Ising model on the stuffed kagome lattice, with J₁, J₁′, J₂′, J₃, J₃′ and J₃″

The infinite stuffed kagome lattice consists of the integer points (x, y), of type A where x and y are both even and B elsewhere, with metric R² = x² + xy + y². Each site has a spin σ = ±1, and H = Σ J σᵢσⱼ, counting each pair once, with couplings labelled by symmetry class.

class | R² | example | pairs per site
1 | 1 | (0,0) to (1,0), A–B | 3/2
1′ | 1 | (1,0) to (0,1), B–B | 3/2
2′ | 3 | (−1,0) to (0,1), B–B | 3/2
3 | 4 | (0,1) to (2,1), B–B, ends share no class-1 neighbours | 3/2
3′ | 4 | (0,0) to (2,0), A–A | 3/4
3″ | 4 | (−1,0) to (1,0), B–B, ends share 1 class-1 neighbour | 3/4

Bound the ground-state energy per site, E₀, for (J₁, J₁′, J₂′, J₃, J₃′, J₃″) = (20, 15, 12, −9, 8, −8), (8, −1, 2, 2, −2, 2), (3, 2, 1, −1, 1, 1), (−12, −5, 1, 3, 5, 4) and (−6, 3, 2, 1, 1, 2).

With spatial averages C = ⟨σᵢσⱼ⟩, the energy per site is E = (3/2)J₁C₁ + (3/2)J₁′C₁′ + (3/2)J₂′C₂′ + (3/2)J₃C₃ + (3/4)J₃′C₃′ + (3/4)J₃″C₃″. An inequality that holds in every state of a small cluster can be averaged over all the cluster's symmetry images. That makes it a linear constraint on these moments in any configuration, periodic or not. Below, a, b, c, … are the values on a cluster's sites, in order, and brackets give the classes of their pairs. Each step adds a constraint that the last optimum violates, and minimizes E again. The steps were picked from a wider search, with the final certificate known.

For (20, 15, 12, −9, 8, −8), E = 30C₁ + (45/2)C₁′ + 18C₂′ − (27/2)C₃ + 6C₃′ − 6C₃″. Term by term, E ≥ −96 at the moments (C₁, C₁′, C₂′, C₃, C₃′, C₃″) = (−1, −1, −1, 1, −1, 1).
On the triangle a (−1,0), b (0,0), c (0,1) [ab, bc in class 1; ac in 2′], ⟨(a+b+c)²⟩ = 3 + 4C₁ + 2C₂′ ≥ 1, as the sum is odd, so L₁ = 1 + 2C₁ + C₂′ ≥ 0. It was −2 at the last optimum; now linear programming gives E ≥ −66 at (0, −1, −1, 1, −1, 1).
On the equilateral triangle a (1,0), b (0,1), c (1,1) [all pairs in class 1′], (a+b+c)² ≥ 1 gives L₂ = 1 + 3C₁′ ≥ 0. It was −2; now E ≥ −51 at (0, −1/3, −1, 1, −1, 1).
On (0,0), (2,0), (0,2) [all pairs in class 3′], (a+b+c)² ≥ 1 gives L₃ = 1 + 3C₃′ ≥ 0. It was −2; now E ≥ −47 at (0, −1/3, −1, 1, −1/3, 1).
On (1,0), (0,1), (2,1) [ab in 1′; ac in 2′; bc in 3], (a−b+c)² ≥ 1 gives L₄ = 1 − C₁′ + C₂′ − C₃ ≥ 0. It was −2/3; now E ≥ −45 at (−1/3, −1/3, −1/3, 1, −1/3, 1).
On a (0,0), b (1,0), c (2,0), d (1,1), e (2,1), f (1,2) [ab, bc, cd, ce in 1; bd, de, df, ef in 1′; ad, cf in a further class 2, with R² = 3; be in 2′; bf in 3; ac in 3′; ae, af in a further class 4, with R² = 7], ⟨(a+2b+c+d+e−f)²⟩ = 9 + 12C₁ + 2C₁′ + 4C₂′ − 4C₃ + 2C₃′ ≥ 1, so L₅ = 4 + 6C₁ + C₁′ + 2C₂′ − 2C₃ + C₃′ ≥ 0. It was −4/3; now E ≥ −121/3 at (−1/9, −1/3, −7/9, 5/9, −1/3, 1).
On (−1,0), (1,0), (0,1) [bc in 1′; ac in 2′; ab in 3″], (a−b+c)² ≥ 1 gives L₆ = 1 − C₁′ + C₂′ − C₃″ ≥ 0. It was −4/9; now E ≥ −115/3 at (−1/9, −1/3, −1/3, 1, −1/3, 1).
The certificate is E + 115/3 = (17/2)L₂ + (1/3)L₃ + (7/2)L₄ + 5L₅ + (9/2)L₆ + (3/2)(1 − C₃″), in which no term is negative. From above, a search of periodic cells suggests σ = −1 only at (0,0), (1,0), (2,0), (3,0), (1,2), with periods (2,2), (−2,4) (12-site √3×√3 cell). Per cell 10 of 18, 12 of 18, 12 of 18, 0 of 18, 6 of 9 and 0 of 9 pairs are antiparallel, which matches the optimum, so E₀ = −115/3.
Relative to the ordering energy (a uniformly random configuration’s energy minus this one’s), 115/3, the gap went 150%, 72%, 33%, 23%, 17%, 5.2%, 0, and dropping one constraint reopens it to 44% (L₂), 1.7% (L₃), 3.5% (L₄), 17% (L₅) or 5.2% (L₆). For general couplings the multipliers are (2J₁′ + 2J₂′ − J₁)/4 on L₂, (3J₃′ − J₁)/12 on L₃, (−J₁ − 3J₃)/2 on L₄, J₁/4 on L₅, (3J₂′ + 3J₃)/2 on L₆ and (−6J₂′ − 6J₃ − 3J₃″)/4 on (1 − C₃″). Varying J₂′ alone, the proof holds for 9 ≤ J₂′ ≤ 13.

For (8, −1, 2, 2, −2, 2), E = 12C₁ − (3/2)C₁′ + 3C₂′ + 3C₃ − (3/2)C₃′ + (3/2)C₃″. With L₁ to L₆, E ≥ −33/2 at (−1, 1, 1, −1, 1, −1).
On (−1,0), (0,0), (1,0) [ab, bc in 1; ac in 3″], (a+b+c)² ≥ 1 gives L₇ = 1 + 2C₁ + C₃″ ≥ 0. It was −2; now E ≥ −27/2 at (−1, 1, 1, −1, 1, 1).
On the sites of L₄, (b+c−a)² ≥ 1 gives L₈ = 1 − C₁′ − C₂′ + C₃ ≥ 0. It was −2; now E ≥ −21/2 at (−2/3, −1/3, 1/3, −1, 1, 1/3).
On (0,0), (1,0), (0,1) [ab, ac in 1; bc in 1′], (a+b+c)² ≥ 1 gives L₉ = 1 + 2C₁ + C₁′ ≥ 0. It was −2/3, but (−1/2, 0, 0, −1, 1, 0) still reaches −21/2.
On (1,0), (3,0), (1,2) [ac, bc in 3; ab in 3″], (a+b+c)² ≥ 1 gives L₁₀ = 1 + 2C₃ + C₃″ ≥ 0. It was −1; now E ≥ −99/10 at (−3/5, 1/5, 1/5, −3/5, 1, 1/5).
On the rectangle a (2,0), b (0,0), c (0,1), d (2,−1) [bc, da in 1; cd in 3; ab in 3′], one of a = b, b ≠ c, c ≠ d, d ≠ a must fail. Their failure rates obey (1 − C₃′)/2 + 2(1 + C₁)/2 + (1 + C₃)/2 ≥ 1, or L₁₁ = 2 + 2C₁ + C₃ − C₃′ ≥ 0. It was −4/5; now E ≥ −19/2 at (−1/3, 1, −1/3, −1/3, 1, −1/3).
On (0,1), (1,1), (2,1) [ab, bc in 1′; ac in 3], (a−b+c)² ≥ 1 gives L₁₂ = 1 − 2C₁′ + C₃ ≥ 0. It was −4/3; now E ≥ −87/10 at (−3/5, 1/5, 1/5, −3/5, 1/5, 1/5).
On the centred hexagon a (0,−1), b (1,−1), c (−1,0), d (0,0), e (1,0), f (−1,1), g (0,1) [ad, bd, cd, de, df, dg in 1; ab, ac, be, cf, eg, fg in 1′; ae, af, bc, bg, cg, ef in 2′; ag, bf, ce in 3″], ⟨(a+b+c+3d+e+f+g)²⟩ = 15 + 36C₁ + 12C₁′ + 12C₂′ + 6C₃″ ≥ 1, so L₁₃ = 7 + 18C₁ + 6C₁′ + 6C₂′ + 3C₃″ ≥ 0. It was −4/5; now E ≥ −17/2 at (−2/3, 1/3, 1/3, −1/3, 1/3, 1/3).
The certificate is E + 17/2 = (3/2)L₁ + (3/4)L₇ + (3/2)L₁₁ + (3/2)L₁₂ + (1/4)L₁₃. Take σ = −1 only at (1,0), (0,1), (1,1), (1,2), (0,3), (1,3), with periods (2,2), (−2,4) (12-site √3×√3 cell). Per cell 12 of 18, 6 of 18, 12 of 18, 12 of 18, 0 of 9 and 6 of 9 pairs are antiparallel, and the moments are (−1/3, 1/3, −1/3, −1/3, 1, −1/3), so E₀ = −17/2.
Relative to the ordering energy, 17/2, the gap went 94%, 59%, 24%, 24%, 16%, 12%, 2.4%, 0, and dropping one constraint reopens it to 5.9% (L₁), 12% (L₇), 12% (L₁₁), 12% (L₁₂) or 2.4% (L₁₃). The simpler choice of σ = +1 on type A and σ = −1 on type B has moments (−1, 1, 1, 1, 1, 1), so the certificate's nonzero term is L₁₃ = 4, and it lies (1/4)·4 = 1 above the lower bound.

For (3, 2, 1, −1, 1, 1), E = (9/2)C₁ + 3C₁′ + (3/2)C₂′ − (3/2)C₃ + (3/4)C₃′ + (3/4)C₃″. With L₁ to L₁₃, E ≥ −4 at (−1/3, −1/3, 1/3, 1, −1/3, −1/3).
On the sites of L₁₀, (a+b−c)² ≥ 1 gives L₁₄ = 1 − 2C₃ + C₃″ ≥ 0. It was −4/3; now E ≥ −7/2 at (−1/3, −1/3, 0, 2/3, −1/3, 1/3).
On a (1,−1), b (0,0), c (1,0), d (2,0), e (0,1), f (1,1), add these lines, whose means follow the arrows:
  2df + ab + bc + be + cd → 6C₁
  ce + cf + ef → 3C₁′
  −2af → −2C₃
  bd → C₃′
  de − ad → 0, in class 2
Over 2⁶ states the least sum is −4, so L₁₅ = 4 + 6C₁ + 3C₁′ − 2C₃ + C₃′ ≥ 0. It was −2/3, but (−2/9, −1/3, −1/3, 2/3, −1/3, 1/3) still reaches −7/2.
On a (−1,0), b (0,0), c (1,0), d (−1,1), e (0,1) [ab, bc, bd, be in 1; ad, ce, de in 1′; ae, cd in 2′; ac in 3″], ⟨(a+b+c+d+e)²⟩ = 5 + 8C₁ + 6C₁′ + 4C₂′ + 2C₃″ ≥ 1, so L₁₆ = 2 + 4C₁ + 3C₁′ + 2C₂′ + C₃″ ≥ 0. It was −2/9; now E ≥ −17/5 at (−1/5, −1/3, −1/3, 11/15, −1/3, 7/15).
On the sites of L₁₃, ⟨(a+b+c+d+e+f+g)²⟩ = 7 + 12C₁ + 12C₁′ + 12C₂′ + 6C₃″ ≥ 1, so L₁₇ = 1 + 2C₁ + 2C₁′ + 2C₂′ + C₃″ ≥ 0. It was −4/15; now E ≥ −13/4 at (−1/6, −1/3, −1/3, 5/6, −1/3, 2/3).
The certificate is E + 13/4 = (3/16)L₂ + (1/16)L₃ + (3/16)L₅ + (3/16)L₁₄ + (3/8)L₁₅ + (9/16)L₁₇. Take σ = −1 only at (0,0), (1,0), (3,0), (4,0), (5,0), (6,0), (7,0), (1,1), (1,2), (1,3), (1,4), (1,5), (0,6), (1,6), (1,7), (1,8), with periods (2,2), (8,−8) (32-site cell). Per cell 28 of 48, 32 of 48, 32 of 48, 4 of 48, 16 of 24 and 4 of 24 pairs are antiparallel, which matches the optimum, so E₀ = −13/4.
Relative to the ordering energy, 13/4, the gap went 23%, 7.7%, 7.7%, 4.6%, 0, and dropping one constraint reopens it to 2.6% (L₂), 3.8% (L₃), 1.1% (L₅), 2.6% (L₁₄), 7.7% (L₁₅) or 4.6% (L₁₇). For general couplings the multipliers are (8J₁′ + 8J₂′ − 7J₁ − 9J₃ − 9J₃″)/16 on L₂, (J₃ + 4J₃′ + J₃″ − J₁)/16 on L₃, (12J₂′ − 3J₁ − 9J₃ − 9J₃″)/16 on L₅, (3J₃″ − 3J₁ − 9J₃)/16 on L₁₄, (3J₁ − 6J₂′ + 3J₃ + 3J₃″)/8 on L₁₅ and (3J₁ + 9J₃ + 9J₃″)/16 on L₁₇. Varying J₂′ alone, the proof holds for 3/4 ≤ J₂′ ≤ 3/2.

For (−12, −5, 1, 3, 5, 4), E = −18C₁ − (15/2)C₁′ + (3/2)C₂′ + (9/2)C₃ + (15/4)C₃′ + 3C₃″. With L₁ to L₁₇, E ≥ −107/4 at (1, 1/2, −1/2, 0, −1/3, −1).
On (0,0), (1,0), (2,0) [ab, bc in 1; ac in 3′], (a−b+c)² ≥ 1 gives L₁₈ = 1 − 2C₁ + C₃′ ≥ 0. It was −4/3; now E ≥ −87/4 at (1, 1/2, −1/2, 0, 1, −1).
On the sites of L₇, (a−b+c)² ≥ 1 gives L₁₉ = 1 − 2C₁ + C₃″ ≥ 0. It was −2; now E ≥ −63/4 at (1, 0, 0, −1, 1, 1).
On the sites of L₁, (a−b+c)² ≥ 1 gives L₂₀ = 1 − 2C₁ + C₂′ ≥ 0. It was −1; now E ≥ −267/20 at (3/5, 1/5, 1/5, −3/5, 1/5, 1/5).
On the sites of L₁₃, ⟨(a+b+c−3d+e+f+g)²⟩ = 15 − 36C₁ + 12C₁′ + 12C₂′ + 6C₃″ ≥ 1, so L₂₁ = 7 − 18C₁ + 6C₁′ + 6C₂′ + 3C₃″ ≥ 0. It was −4/5; now E ≥ −53/4 at (2/3, 1/3, 1/3, −1/3, 1/3, 1/3).
On a (0,−1), b (1,−1), c (−1,0), d (0,0), e (1,0), f (−2,1), g (0,1), k (−1,2), add:
  −4bd − 5(ad + cd + de + dg) → −24C₁
  2(ab + be) − 4(cf + gk) → −4C₁′
  2ae + bc + bg − 4fk → 0, in class 2′
  3(af + ck + ek + fg) → 12C₃
  3(ag + ce) → 6C₃″
  bf + bk − (ak + ef) → 0, in a further class 4′, with R² = 7
Over 2⁸ states the least sum is −18, so L₂₂ = 9 − 12C₁ − 2C₁′ + 6C₃ + 3C₃″ ≥ 0. It was −2/3; now E ≥ −369/28 at (5/7, 3/7, 3/7, −1/7, 3/7, 3/7).
The certificate is E + 369/28 = (3/7)L₈ + (24/7)L₁₂ + (15/4)L₁₈ + (75/28)L₁₉ + (27/14)L₂₀ + (3/28)L₂₂. Take σ = −1 only at (0,−1), (1,−1), (−1,0), (0,0), (1,0), (−1,1), (0,1), with periods (6,−2), (2,4) (28-site √7×√7 cell). Per cell 6 of 42, 12 of 42, 12 of 42, 24 of 42, 6 of 21 and 6 of 21 pairs are antiparallel, which matches the optimum, so E₀ = −369/28.
Relative to the ordering energy, 369/28, the gap went 103%, 65%, 20%, 1.3%, 0.54%, 0, and dropping one constraint reopens it to 1.3% (L₈), 35% (L₁₂), 35% (L₁₈), 15% (L₁₉), 4.3% (L₂₀) or 0.54% (L₂₂). As C₁ = 5/7 − (5/7)L₈ + (2/7)L₁₂ − (3/14)L₁₉ − (5/7)L₂₀ + (1/14)L₂₂, any configuration within ε of E₀ has 5/7 − (5/3)ε ≤ C₁ ≤ 5/7 + (2/3)ε.

For (−6, 3, 2, 1, 1, 2), E = −9C₁ + (9/2)C₁′ + 3C₂′ + (3/2)C₃ + (3/4)C₃′ + (3/2)C₃″. With L₁ to L₂₂, E ≥ −23/4 at (1/3, −1/3, −1/3, −1, −1/3, 1).
On a (1,−1), b (2,−1), c (0,0), d (1,0), e (2,0), f (−1,1), g (0,1), k (1,1), l (2,1), m (−1,2), o (0,2), p (1,2), add:
  −(ac + be + cd + cf + cg + de + ek + el + go + ko + mo + op) → −12C₁
  ab + ad + bd + dg + dk + fg + fm + gk + gm + kl + kp + lp → 12C₁′
  ag + bk + df + dl + gp + km → 6C₂′
  ak + bg + dm + dp + fk + gl → 6C₃
  af + bl + mp → 3C₃″
Over 2¹² states the least sum is −9, so L₂₃ = 3 − 4C₁ + 4C₁′ + 2C₂′ + 2C₃ + C₃″ ≥ 0. It was −4/3; now E ≥ −19/4 at (2/3, −1/3, 2/3, −2/3, 1/3, 1).
The certificate is E + 19/4 = (3/4)L₁₈ + (1/4)L₂₁ + (3/4)L₂₃. Take σ = −1 only at (0,0), (1,0), (0,1), (1,3), with periods (2,0), (−2,4) (8-site cell). Per cell 4 of 12, 8 of 12, 4 of 12, 8 of 12, 4 of 6 and 4 of 6 pairs are antiparallel, and the moments are (1/3, −1/3, 1/3, −1/3, −1/3, −1/3), so E₀ = −19/4.
Relative to the ordering energy, 19/4, the gap went 21%, 0, and dropping one constraint reopens it to 11% (L₁₈), 21% (L₂₁) or 21% (L₂₃). The simpler choice of σ = −1 only at (0,1), with periods (2,0), (0,2) (4-site cell) has moments (1/3, −1/3, −1/3, 1, 1, 1), so the certificate's nonzero terms are L₁₈ = 4/3 and L₂₃ = 8/3, and it lies (3/4)·(4/3) + (3/4)·(8/3) = 3 above the lower bound.

The searches whose results were kept took 1 s.